Local energies for the three-state quantum Potts model on the complete graph of five sites

The bonds ⟨ij⟩ are 1–2, 1–3, 1–4, 1–5, 2–3, 2–4, 2–5, 3–4, 3–5, 4–5. Each site has one of three colours. A bond with equal colours has energy J, and each change of one site's colour has amplitude −h. Enclose the lowest eigenvalue E₀ for
  (a) J = 3; h = 1
  (b) J = 2; h = 1
  (c) J = 4; h = 1

Bounds are rounded outwards (lower ones down, upper ones up). Percentages come from the rounded numbers as printed.

(a) No off-diagonal element is positive, so by Perron–Frobenius some ground state is nonnegative and has every symmetry. Up to the site permutations (1 2 3 4 5) and (1 2), and renaming the colours, the amplitudes (with their weights) are ψ₁ on AAAAA (3), ψ₂ on AAAAB (30), ψ₃ on AAABB (60), ψ₄ on AAABC (60), ψ₅ on AABBC (90). The weight w counts the configurations that share an amplitude. H is symmetric for the squared norm Σ wψ², and ⟨H⟩ = Σ wψ(Hψ)/Σ wψ². On the amplitudes, H acts as
  (Hψ)₁ = 30ψ₁ − 10ψ₂
  (Hψ)₂ = −ψ₁ + 17ψ₂ − 4ψ₃ − 4ψ₄
  (Hψ)₃ = −2ψ₂ + 9ψ₃ − 2ψ₄ − 3ψ₅
  (Hψ)₄ = −2ψ₂ − 2ψ₃ + 9ψ₄ − 6ψ₅
  (Hψ)₅ = −2ψ₃ − 4ψ₄ + 2ψ₅
The row sums are 20, 8, 2, −1, −4, so E₀ ≥ −4 (Gershgorin).

For any positive ψ, the lowest level is a weighted average of the entry-by-entry ratios Hψ/ψ, as the overlap of ψ with that nonnegative ground state shows. So the least ratio is a lower bound (Barta), while ⟨H⟩ is an upper bound. ψ = (1, 2, 2, 3, 4) gives Hψ = (10, 13, −4, −5, −8), with ratios of about 10, 6.5, −2, −1.67, −2. The least gives E₀ ≥ −2, and ⟨H⟩ = (30 + 780 − 480 − 900 − 2880)/(3 + 120 + 240 + 540 + 1440) = −1150/781 ≤ −1.4724.

ψ = (2, 5, 8, 12, 17) gives Hψ = (10, 3, −13, −20, −30), with ratios of about 5, 0.6, −1.625, −1.67, −1.76. The least gives E₀ ≥ −30/17 ≥ −1.7648, and ⟨H⟩ = (60 + 450 − 6240 − 14400 − 45900)/(12 + 750 + 3840 + 8640 + 26010) ≤ −1.6822.

ψ = (5, 15, 27, 41, 59) gives Hψ = (0, −22, −46, −69, −100), with ratios of about 0, −1.47, −1.70, −1.68, −1.69. The least gives E₀ ≥ −46/27 ≥ −1.7038, and ⟨H⟩ = (−9900 − 74520 − 169740 − 531000)/(75 + 6750 + 43740 + 100860 + 313290) ≤ −1.6895.

Hence −1.7038 ≤ E₀ ≤ −1.6895, a gap of 0.19% of the trial energy's depth below the best unsymmetrized configuration (at 6). Numerically (uncertified) E₀ ≈ −1.6896, so the lower bound has over 99% of the slack.

(b) Now
  (Hψ)₁ = 20ψ₁ − 10ψ₂
  (Hψ)₂ = −ψ₁ + 11ψ₂ − 4ψ₃ − 4ψ₄
  (Hψ)₃ = −2ψ₂ + 5ψ₃ − 2ψ₄ − 3ψ₅
  (Hψ)₄ = −2ψ₂ − 2ψ₃ + 6ψ₄ − 6ψ₅
  (Hψ)₅ = −2ψ₃ − 4ψ₄
The row sums are 10, 2, −2, −4, −6, so E₀ ≥ −6.

ψ = (1, 2, 3, 4, 5) gives Hψ = (0, −7, −12, −16, −22), with ratios 0, −3.5, −4, −4, −4.4. The least gives E₀ ≥ −22/5 = −4.4, and ⟨H⟩ = (−420 − 2160 − 3840 − 9900)/(3 + 120 + 540 + 960 + 2250) = −5440/1291 ≤ −4.2137.

ψ = (3, 7, 11, 15, 19) gives Hψ = (−10, −30, −46, −60, −82), with ratios of about −3.33, −4.29, −4.18, −4, −4.32. The least gives E₀ ≥ −82/19 ≥ −4.3158, and ⟨H⟩ = (−90 − 6300 − 30360 − 54000 − 140220)/(27 + 1470 + 7260 + 13500 + 32490) ≤ −4.2188.

ψ = (14, 32, 50, 67, 87) gives Hψ = (−40, −130, −209, −284, −368), with ratios of about −2.86, −4.06, −4.18, −4.24, −4.23. The least gives E₀ ≥ −284/67 ≥ −4.2389, and ⟨H⟩ = (−1680 − 124800 − 627000 − 1141680 − 2881440)/(588 + 30720 + 150000 + 269340 + 681210) ≤ −4.2201.

Hence −4.2389 ≤ E₀ ≤ −4.2201, a gap of 0.23% of the trial energy's depth below the best unsymmetrized configuration (at 4). Numerically E₀ ≈ −4.2203, so the lower bound has 99% of the slack.

(c) Now
  (Hψ)₁ = 40ψ₁ − 10ψ₂
  (Hψ)₂ = −ψ₁ + 23ψ₂ − 4ψ₃ − 4ψ₄
  (Hψ)₃ = −2ψ₂ + 13ψ₃ − 2ψ₄ − 3ψ₅
  (Hψ)₄ = −2ψ₂ − 2ψ₃ + 12ψ₄ − 6ψ₅
  (Hψ)₅ = −2ψ₃ − 4ψ₄ + 4ψ₅
The row sums are 30, 14, 6, 2, −2, so E₀ ≥ −2.

ψ = (1, 2, 3, 4, 6) gives Hψ = (20, 17, 9, 2, 2), with ratios of about 20, 8.5, 3, 0.5, 0.33. The least gives E₀ ≥ 1/3 ≥ 0.3333, and ⟨H⟩ = (60 + 1020 + 1620 + 480 + 1080)/(3 + 120 + 540 + 960 + 3240) = 1420/1621 ≤ 0.8761.

ψ = (1, 3, 6, 10, 16) gives Hψ = (10, 4, 4, 6, 12), with ratios of about 10, 1.33, 0.67, 0.6, 0.75. The least gives E₀ ≥ 3/5 = 0.6, and ⟨H⟩ = (30 + 360 + 1440 + 3600 + 17280)/(3 + 270 + 2160 + 6000 + 23040) ≤ 0.7216.

ψ = (4, 15, 30, 50, 79) gives Hψ = (10, 21, 23, 36, 56), with ratios of about 2.5, 1.4, 0.77, 0.72, 0.71. The least gives E₀ ≥ 56/79 ≥ 0.7088, and ⟨H⟩ = (120 + 9450 + 41400 + 108000 + 398160)/(48 + 6750 + 54000 + 150000 + 561690) ≤ 0.7213.

Hence 0.7088 ≤ E₀ ≤ 0.7213, a gap of 0.17% of the trial energy's depth below the best unsymmetrized configuration (at 8). Numerically E₀ ≈ 0.7210, so the lower bound has 98% of the slack.